Lehmann's bounds on four ³E₁ levels of H₆⁴⁺ (pentagonal pyramid, R = 3 bohr)

Two electrons move in the continuum around fixed nuclei: H(1) is the apex of a pentagonal pyramid with every edge R, and H(2), H(3), H(4), H(5) and H(6) go round its base, where R = 3. In atomic units Ĥ = h₁ + h₂ + 1/r₁₂, with h = −∇²/2 − 1/r_H(1) − 1/r_H(2) − 1/r_H(3) − 1/r_H(4) − 1/r_H(5) − 1/r_H(6). Energies omit the nuclear repulsion, 10·1/3 + 5·1/4.854 ≈ 4.363. The point group is C5v, with H(1) at (0, 0, 1.31) and H(2) at (2.55, 0, −0.26) and the others placed by symmetry. In the sector ³E₁ (transforming like x), the levels are E₀ ≤ E₁ ≤ …, with each multiplet counted once. Enclose the lowest few together.

Energy bounds are rounded outwards (lower ones and ρ down, upper ones up), and certified gaps are rounded up. Heights above E₀ and their percentages come from the printed bounds.

The states of h below −0.77 are counted by the eigenvalues above 1 of its Birman–Schwinger kernel. Expanding that in 1224 Sturmians, with a bound on the rest, shows that eigenvalue number 29 is at most 0.979, so there are only 28: 8×a₁ + 6×e₁ + 4×e₂. Gaussian orbitals |i⟩ approximate those, and e₂ + 2×e₁ + 2×a₁ more allow for correlation. Bounds on their residuals prove h ≥ Σ eᵢ|i⟩⟨i| − 0.77(1 − P), where P projects on all 36. These are the main ones used below, with their radius about the centre of charge, their mean inverse distance from each kind of centre (which shows where they sit) and their e:

orbital | √⟨r²⟩ | ⟨1/r_H(1)⟩ | ⟨1/r_H(2)⟩ | e
1a₁ | 1.95 | 0.76 | 0.39 | −2.2978
1e₁ | 2.59 | 0.38 | 0.44 | −1.9704
2a₁ | 2.42 | 0.81 | 0.38 | −1.8501
1e₂ | 2.88 | 0.33 | 0.47 | −1.6919
3a₁ | 2.8 | 0.39 | 0.35 | −1.4839
2e₁ | 3.1 | 0.42 | 0.32 | −1.3016
3e₁ | 3.9 | 0.32 | 0.30 | −1.1242
4e₁ | 4.0 | 0.28 | 0.29 | −0.9885

Without repulsion a configuration has its bare energy, the sum of its e. A state with an electron outside P is only known to lie above −2.2978 − 0.77 = −3.0678, a ceiling on every bound from these orbitals. Bazley's projection restores part of the repulsion: by Cauchy–Schwarz, 1/r₁₂ is at least the operator that is (Q r₁₂ Q)⁻¹ on a set Q of configurations and 0 elsewhere, so that replacement lowers every level.

Alone in Q, a configuration is lifted by 1/⟨r₁₂⟩, which is less than its true ⟨1/r₁₂⟩, while the others stay at their bare energies. The lowest few are:

sector | configuration | bare | ⟨r₁₂⟩ | bare + 1/⟨r₁₂⟩ | ⟨1/r₁₂⟩
³E₁ | 1a₁ 1e₁ | −2.2978 − 1.9704 = −4.2682 | 3.470 | −3.98 | 0.325
³E₁ | 1e₁ 2a₁ | −1.9704 − 1.8501 = −3.8205 | 3.618 | −3.54 | 0.318
³E₁ | 1e₁ 1e₂ | −1.9704 − 1.6919 = −3.6623 | 3.635 | −3.39 | 0.320
³E₁ | 1a₁ 2e₁ | −2.2978 − 1.3016 = −3.5994 | 3.414 | −3.31 | 0.341
³E₁ | 1e₁ 3a₁ | −1.9704 − 1.4839 = −3.4543 | 3.674 | −3.18 | 0.326
³E₁ | 1a₁ 3e₁ | −2.2978 − 1.1242 = −3.4220 | 4.045 | −3.17 | 0.297
³E₁ | 1a₁ 4e₁ | −2.2978 − 0.9885 = −3.2863 | 4.246 | −3.05 | 0.275

That projection supplies a ρ ≤ Eₙ. Take the lowest n Ritz functions ψ of K correlated Gaussians, with upper bounds λ and residuals r = (Ĥ − λ)ψ. If their matrix of (Ĥ − x)(Ĥ − ρ) has k negative eigenvalues, then at least k levels lie between x and ρ, so Eₙ₋ₖ > x. That is Lehmann's bound. Even with half its kinetic energy, h is certified to stay above −3.1. So with T the electrons' kinetic energy and any s > 0, Ĥ + c ≥ (T + s)/2 for c = 6.2 + s/2. Dividing the product by Ĥ + c gives a weighted bound, in which (ρ + c)μ takes the place of ‖r‖² when x is near λ, for a certified μ ≥ 2⟨r|(T + s)⁻¹|r⟩. For comparison, "one by one" estimates the gap from applying that to single functions from the top down, each taking as its ρ the better of the result for the level above and Bazley's bound on it.

³E₁ has 10·8 (a₁⊗e₁) + 8·5 (e₁⊗e₂) + 5·4/2 (e₂⊗e₂) = 130 configurations. With Q made from the lowest orbitals:

orbitals | size of Q | E₀ ≥ | E₁ ≥ | E₂ ≥ | E₃ ≥ | E₄ ≥
3 | 1 | −3.9801 | −3.8205 | −3.6623 | −3.5994 | −3.4543
4 | 2 | −3.9781 | −3.6623 | −3.5994 | −3.5356 | −3.4543
6 | 3 | −3.9752 | −3.5994 | −3.5371 | −3.4543 | −3.4220
9 | 8 | −3.9696 | −3.5315 | −3.4220 | −3.3733 | −3.3045
14 | 19 | −3.9652 | −3.5260 | −3.3635 | −3.3040 | −3.2863
20 | 39 | −3.9647 | −3.5235 | −3.3626 | −3.2979 | −3.1766
28 | 78 | −3.9639 | −3.5223 | −3.3588 | −3.2936 | −3.1729
32 | 101 | −3.9632 | −3.5214 | −3.3565 | −3.2935 | −3.1689
36 | 130 | −3.9627 | −3.5199 | −3.3563 | −3.2908 | −3.1683

Take n = 4, ρ = −3.169, s = 1 and c = 6.7. In brackets is each Ritz value's gap to its weighted lower bound, with both rounded outwards:

K | λ₀ | λ₁ | λ₂ | λ₃ | seconds
4 | −3.875 (no bound) | −3.383 (no bound) | −3.221 (no bound) | −3.106 (no bound) | 0.2
8 | −3.929 (2.319) | −3.473 (1.041) | −3.302 (0.891) | −3.185 (0.899) | 0.5
16 | −3.947 (0.493) | −3.494 (0.544) | −3.330 (0.506) | −3.254 (0.551) | 1.6
32 | −3.9543 (0.0312) | −3.506 (0.190) | −3.340 (0.286) | −3.275 (0.270) | 5.9
64 | −3.9568 (0.0087) | −3.5111 (0.0335) | −3.344 (0.101) | −3.2812 (0.1273) | 23
128 | −3.9575 (0.0019) | −3.5123 (0.0074) | −3.346 (0.014) | −3.2834 (0.0350) | 88

At K = 128, the certified gaps compare with the estimates from the matrix's diagonal alone:

level | ‖r‖²/(ρ − λ) | unweighted gap | μ(ρ + c)/(ρ − λ) | weighted gap | one by one
E₀ | 0.0745/0.7885 ≈ 0.094 | 0.11 | 0.000400·3.531/0.7885 ≈ 0.0018 | 0.0019 | 0.0029
E₁ | 0.112/0.3433 ≈ 0.33 | 0.40 | 0.000713·3.531/0.3433 ≈ 0.0073 | 0.0074 | 0.015
E₂ | 0.0988/0.177 ≈ 0.56 | 0.50 | 0.000697·3.531/0.177 ≈ 0.014 | 0.014 | 0.043
E₃ | 0.0611/0.1144 ≈ 0.53 | 0.53 | 0.00114·3.531/0.1144 ≈ 0.035 | 0.0350 | 0.035

level | leading configurations (uncertified) | best enclosure | height above E₀
E₀ | 1a₁ 1e₁ 97% | [−3.9594, −3.9575] | —
E₁ | 1e₁ 2a₁ 95% | [−3.5197, −3.5123] | [0.4378, 0.4471] (±1.1%)
E₂ | 1e₁ 1e₂ 95% | [−3.3563, −3.346] (Bazley's) | [0.6012, 0.6134] (±1.0%)
E₃ | 1a₁ 2e₁ 94% | [−3.2908, −3.2834] (Bazley's) | [0.6667, 0.6760] (±0.69%)